Completing the square for H₇⁶⁺ as a centred pentagonal pyramid

Nucleus 1 (charge 1) is at (0,0,0); nuclei 2–6 (charge 1) are at height z = 0, 2.5 from the z axis, at azimuths 0°, 72°, …, 288°; nucleus 7 (charge 1) is at (0,0,2.5). They are held fixed. An electron in ℝ³, at distances r₁, …, r₇ from them, has H = −½Δ − 1/r₁ − … − 1/r₇ in atomic units. We bound its ground energy E from below by an inequality that holds point by point.

Bounds are rounded outwards (lower ones down, upper ones up). Gaps, and the percentages of them closed, come from the printed numbers.

For any real vector field F, ‖∇ψ + Fψ‖² ≥ 0 shows that E is at least the infimum of W = V + ½div F − ½|F|², V being H's potential. With unit vectors uᵢ pointing away from the nuclei, div uᵢ = 2/rᵢ. So F = u₁ + u₂ + u₃ + u₄ + u₅ + u₆ + u₇ cancels V exactly, but reaches |F| = 7 far away and proves only E ≥ −24.5.

The point group C₅v makes the sites within {2–6} equivalent. The distances are
site | to 1 | to 2 | to 3 | to 4 | to 5 | to 6 | to 7
1 | 0 | 2.5 | 2.5 | 2.5 | 2.5 | 2.5 | 2.5
2 | 2.5 | 0 | 2.94 | 4.76 | 4.76 | 2.94 | 3.54
7 | 2.5 | 3.54 | 3.54 | 3.54 | 3.54 | 3.54 | 0

Keep those cusps but let F = Σ fᵢuᵢ weaken with tᵢ = rᵢ/(rᵢ + 2.5). Then V + ½div F = Σ [(fᵢ − Zᵢ)/rᵢ + ½uᵢ·∇fᵢ], Zᵢ being the charges. Tuning the coefficients, and then searching among round ones nearby, gives
f₁ = 1 − 0.5t₁ + 1.5t₁² + 2t₁(t₂+t₃+t₄+t₅+t₆) + 0.7t₁t₇,
f₂ = 1 − 3.1t₂ − 4t₂² + 1.1t₂t₁ + 1.4t₂(t₃+t₆) − 0.1t₂(t₄+t₅) + 0.5t₂t₇,
f₇ = 1 − 0.5t₇ − 2.3t₇² + 1.2t₇t₁ − 0.1t₇(t₂+t₃+t₄+t₅+t₆),
and the others by symmetry. Far away every t is 1, so Σ fᵢ = 12.7 + 5×(−1.9) + (−1.1) = 2.1 and W = −2.205. At some nearer points, in floating point, with W from the two rounded columns before it:
point | all tᵢ | all fᵢ | V + ½div F | ½F² | W
centroid | 0.13 0.50 0.50 0.50 0.50 0.50 0.46 | 1.63 −0.73 −0.73 −0.73 −0.73 −0.73 0.23 | −2.618 | 0.390 | −3.008
midway 1–2 | 0.33 0.33 0.49 0.59 0.59 0.49 0.53 | 2.79 0.15 −0.60 −1.00 −1.00 −0.60 0.17 | −2.630 | 0.223 | −2.853
midway 1–7 | 0.33 0.53 0.53 0.53 0.53 0.53 0.33 | 2.84 −0.74 −0.74 −0.74 −0.74 −0.74 0.62 | −2.561 | 0.150 | −2.711
midway 2–3 | 0.45 0.37 0.37 0.59 0.64 0.59 0.56 | 3.55 0.04 0.04 −1.01 −1.13 −1.01 0.15 | −2.429 | 0.481 | −2.910
midway 2–7 | 0.41 0.41 0.52 0.60 0.60 0.52 0.41 | 3.38 −0.14 −0.68 −1.03 −1.03 −0.68 0.49 | −2.409 | 0.544 | −2.953
At a nucleus W stays finite, but can depend on the direction of approach: −2.93 ± 0.07 at 1, −2.74 ± 0.21 at 2 and −2.59 ± 0.33 at 7. The lowest value that a search finds is −3.016, at the distances 0.77, 2.6, 2.6, 2.6, 2.6, 2.6, 3.3 from the nuclei. Points prove nothing between them, so interval arithmetic covers space, up to symmetry, with about 200000 boxes, and proves W ≥ −3.02 in all of them and beyond. Hence E ≥ −3.02.

W is concave in the coefficients, so tuning them is a convex problem. The proved floors below come from unrounded coefficients, tuned with a penalty on their size and a margin far away to spare boxes; the last column is the optimum without those, on sample points and uncertified. If ten million boxes give no proof, the penalty is raised, and the table counts only the last try. Gaps are measured from the top of −2.9159 ≤ E ≤ −2.9135, which 17 Sturmian shells give in 2.7 s.
terms in fᵢ | coefficients | E ≥ | gap/(−E) | boxes | time | optimum
tᵢ | 3 | −4.22 | 45% | 2000 | 0.4 s | −4.16
up to tᵢ² | 6 | −3.74 | 28% | 50000 | 0.7 s | −3.72
up to tᵢ⁴ | 12 | −3.14 | 7.8% | 20000 | 1.2 s | −3.10
up to tᵢ², tᵢtⱼ | 14 | −2.981 | 2.3% | 900000 | 10 s | −2.977
up to tᵢ³, tᵢtⱼ | 17 | −2.975 | 2.1% | 2000000 | 19 s | −2.971
up to tᵢ⁴, tᵢtⱼ, tᵢ²tⱼ, tᵢtⱼ² | 36 | −2.936 | 0.77% | 2000000 | 19 s | −2.922

From the optimum −3.72, two more powers of tᵢ close 77% of the gap, and the products tᵢtⱼ instead close 92%. Leaving out one product and its symmetric partners lowers the optimum −2.977 to −3.011 for t₁t₇ (2.5 apart) and −3.002 for t₁t₂ (2.5 apart), but widens the fourth row's optimal gap by under a fifth for t₂t₃ (2.94 apart), t₂t₄ (4.76 apart) or t₂t₇ (3.54 apart).